Error bounds on the P–H spin correlation in HPF⁻

HPF⁻ lies in the yz plane, with z pointing from P to F and H on the +y side. It has P–H = 1.46 Å, P–F = 1.74 Å and ∠HPF = 96°. Ĥ is the Coulomb Hamiltonian of 14 electrons (12 more are frozen) in 9 orbitals: 6a′² 7a′² 8a′² 2a″² 9a′² 10a′² 3a″² of Hartree–Fock (RHF) in aug-cc-pVDZ, and the 2 virtual combinations closest to the STO-3G space. Its rounded integrals define a finite-basis problem, not the continuum one. Energies are in mEh, with totals counted from E(RHF) = −440.766 Eh. The Fock levels are 6a′ −1326 (93% on F), 7a′ −574 (55% on P), 8a′ −419 (85% on F), 2a″ −412 (96% on F), 9a′ −376 (59% on F), 10a′ −189 (66% on P), 3a″ −50 (95% on P), 11a′ 521 (81% on P) and 12a′ 651 (58% on P). Percentages are uncertified weights of orbitals on atoms and, below, of vectors in excitations i → a of the RHF determinant (only the largest are listed).

ψ is the lowest of 302 ¹A′ states (in Cs), and A is the P–H spin correlation, the scalar product of the valence spins on the two atoms. Operators are projected on these states. Atomic orbitals are the valence STO-3G functions, projected on the active orbitals and Löwdin-orthogonalized. Enclose ⟨A⟩ in ψ from the means E, a and standard deviations σ, Δ of Ĥ, A in trial states φ: Ritz vectors in the Hartree–Fock determinant's Krylov spaces. A sharp floor under the second level may be used. Bounds are rounded outwards. Widths are taken from the printed bounds; other table entries, intermediate steps and diagnostics use unrounded values.

As an exception, ratios quoted in the text come from the printed numbers. Bounds on sin θ and the margin after ± are rounded up, and the worst-case cos θ down.

On the ¹A′ states, verified factorizations give A₋ = −1 ≤ A ≤ A₊ = 0.25. The determinant's Δ² = 0.411² is 18% 7a′ 10a′ → 12a′², 14% 10a′² → 12a′² and 10% 9a′ 10a′ → 12a′², and its σ² = 211² is 14% 10a′² → 12a′², 11% 9a′² → 11a′² and 9.5% 7a′² → 11a′². The second ¹A′ level (87% 10a′ → 11a′), rounded down, is β = 349. A verified Cholesky factorization of Ĥ − β plus a rank-one term proves that only ψ lies below it (this step needs the whole matrix, and is not timed below).

Write ψ = φ cos θ + χ sin θ, with χ ⊥ φ. Any admixture of levels above β adds to the spread of φ's energy, so (Temple, Eckart) tan θ ≤ σ/(β − E), which for Krylov 2 is 86.92/(349 + 27.4): at worst, sin θ = 0.2251 and cos θ = 0.9743. If B ⪰ 0 has mean b in φ, Cauchy–Schwarz gives ⟨B⟩ ≥ ⟨ψ|B|φ⟩²/b ≥ (b cos θ − Δ sin θ)²/b for a positive bracket (Weinhold). Here a = −0.410 and Δ = 0.4210. For B = A + 1 the bracket is 0.590×0.9743 − 0.4210×0.2251 = 0.480, so ⟨A⟩ ≥ −1 + 0.480²/0.590 ≈ −0.61. For B = 0.25 − A the bracket is 0.660×0.9743 − 0.4210×0.2251 = 0.548, so ⟨A⟩ ≤ 0.25 − 0.548²/0.660 ≈ −0.20. Without Δ, the bound a ± (A₊ − A₋) sin θ = −0.410 ± 0.282 is 1.4 times as wide.

The same steps for each trial state, with the milliseconds taken to find it, give:
φ | dimension | ms | E | σ | a | Δ | sin θ ≤ | lower | upper
RHF | 1 | <0.1 | 0.0 | 211 | −0.355 | 0.411 | 0.518 | −0.83 | 0.10
Krylov 2 | 2 | 0.6 | −27.4 | 86.9 | −0.410 | 0.421 | 0.226 | −0.61 | −0.20
Krylov 4 | 4 | 1 | −31.0 | 23.5 | −0.428 | 0.423 | 0.0619 | −0.49 | −0.37
Krylov 6 | 6 | 1 | −31.3 | 7.74 | −0.428 | 0.423 | 0.0204 | −0.446 | −0.410
Krylov 8 | 8 | 2 | −31.3 | 3.10 | −0.428 | 0.424 | 0.00817 | −0.435 | −0.420
Krylov 12 | 12 | 3 | −31.3 | 0.318 | −0.4275 | 0.424 | 0.000837 | −0.4283 | −0.4267
Krylov 16 | 16 | 3 | −31.3 | 0.0385 | −0.42752 | 0.424 | 0.000102 | −0.42761 | −0.42743

The RHF value, −0.355158, is first excluded by Krylov 4, and Krylov 16 proves that correlation in this space lowers ⟨A⟩ by 0.07227 to 0.07246. ⟨A⟩ is negative, as Krylov 2 is the first to prove. The width at Krylov 16 is 0.25% of 0.0723, the distance from RHF's −0.3552 to the uncertified true −0.4275.

Diagonalization (uncertified) gives E₀ = −31.29 and ⟨A⟩ = −0.427519, and locates the slack. For some of the trial states, the table compares the bound on sin θ that an exact E₀ would allow with the true value, and then shows what the error χ is made of and how much it changes ⟨A⟩:
φ | E − E₀ | Eckart's √((E − E₀)/(β − E₀)) | true sin θ | χ | unsigned cosine of χ and (A − a)φ | linear term, sin 2θ ⟨χ, Aφ⟩ | ⟨A⟩ − a
Krylov 2 | 3.9 | 0.11 | 0.055 | 70% doubles | 0.38 | −0.017 | −0.017
Krylov 4 | 0.26 | 0.027 | 0.016 | 60% singles | 0.0032 | 4.3×10⁻⁵ | 3.5×10⁻⁵
Krylov 6 | 0.035 | 0.0096 | 0.0063 | 67% singles | 0.16 | 0.00085 | 0.00085
Krylov 8 | 0.0044 | 0.0035 | 0.0021 | 62% singles | 0.073 | 0.00013 | 0.00013
Krylov 12 | 4.7×10⁻⁵ | 0.00036 | 0.00022 | 71% singles | 0.085 | −1.6×10⁻⁵ | −1.6×10⁻⁵

At Krylov 4, the bound on sin θ is 3.9 times the truth: it allows for an error only 380 above E₀, while the root-mean-square excitation is 1480. For Krylov 4, (A − a)φ is 91% doubles and χ mainly singles, and taking the two as parallel overstates the linear term 310-fold.

With Krylov 16's sin θ ≤ 0.000102, other observables are bounded too:
observable | range | RHF | a | Δ | lower | upper
dipole moment μ_y, Σqy over all charges q, about the centre of nuclear charge (in D) | [−15.7, 13.2] | 0.4568 | 0.4324 | 4.43 | 0.4315 | 0.4334
inverse-distance sum at H, Σ1/r over the active electrons, with r measured from the H nucleus (in a₀⁻¹) | [3.5, 6.09] | 4.665 | 4.66980 | 0.487 | 4.66970 | 4.66990

Varying ∠HPF, with new orbitals, Krylov 16 gives:
∠HPF | β − E | σ | sin θ ≤ | range | a | Δ | lower | upper
90° | 377 | 0.0599 | 0.000159 | [−1, 0.25] | −0.42924 | 0.423 | −0.42938 | −0.42910
96° | 380 | 0.0385 | 0.000102 | [−1, 0.25] | −0.42752 | 0.424 | −0.42761 | −0.42743
120° | 339 | 0.101 | 0.000299 | [−1, 0.25] | −0.42834 | 0.425 | −0.42860 | −0.42808
140° | 257 | 0.330 | 0.00129 | [−1, 0.25] | −0.4315 | 0.425 | −0.4326 | −0.4303
160° | 162 | 1.03 | 0.00634 | [−1, 0.25] | −0.416 | 0.420 | −0.422 | −0.411

So ⟨A⟩ is lower at 140° than at any other value shown.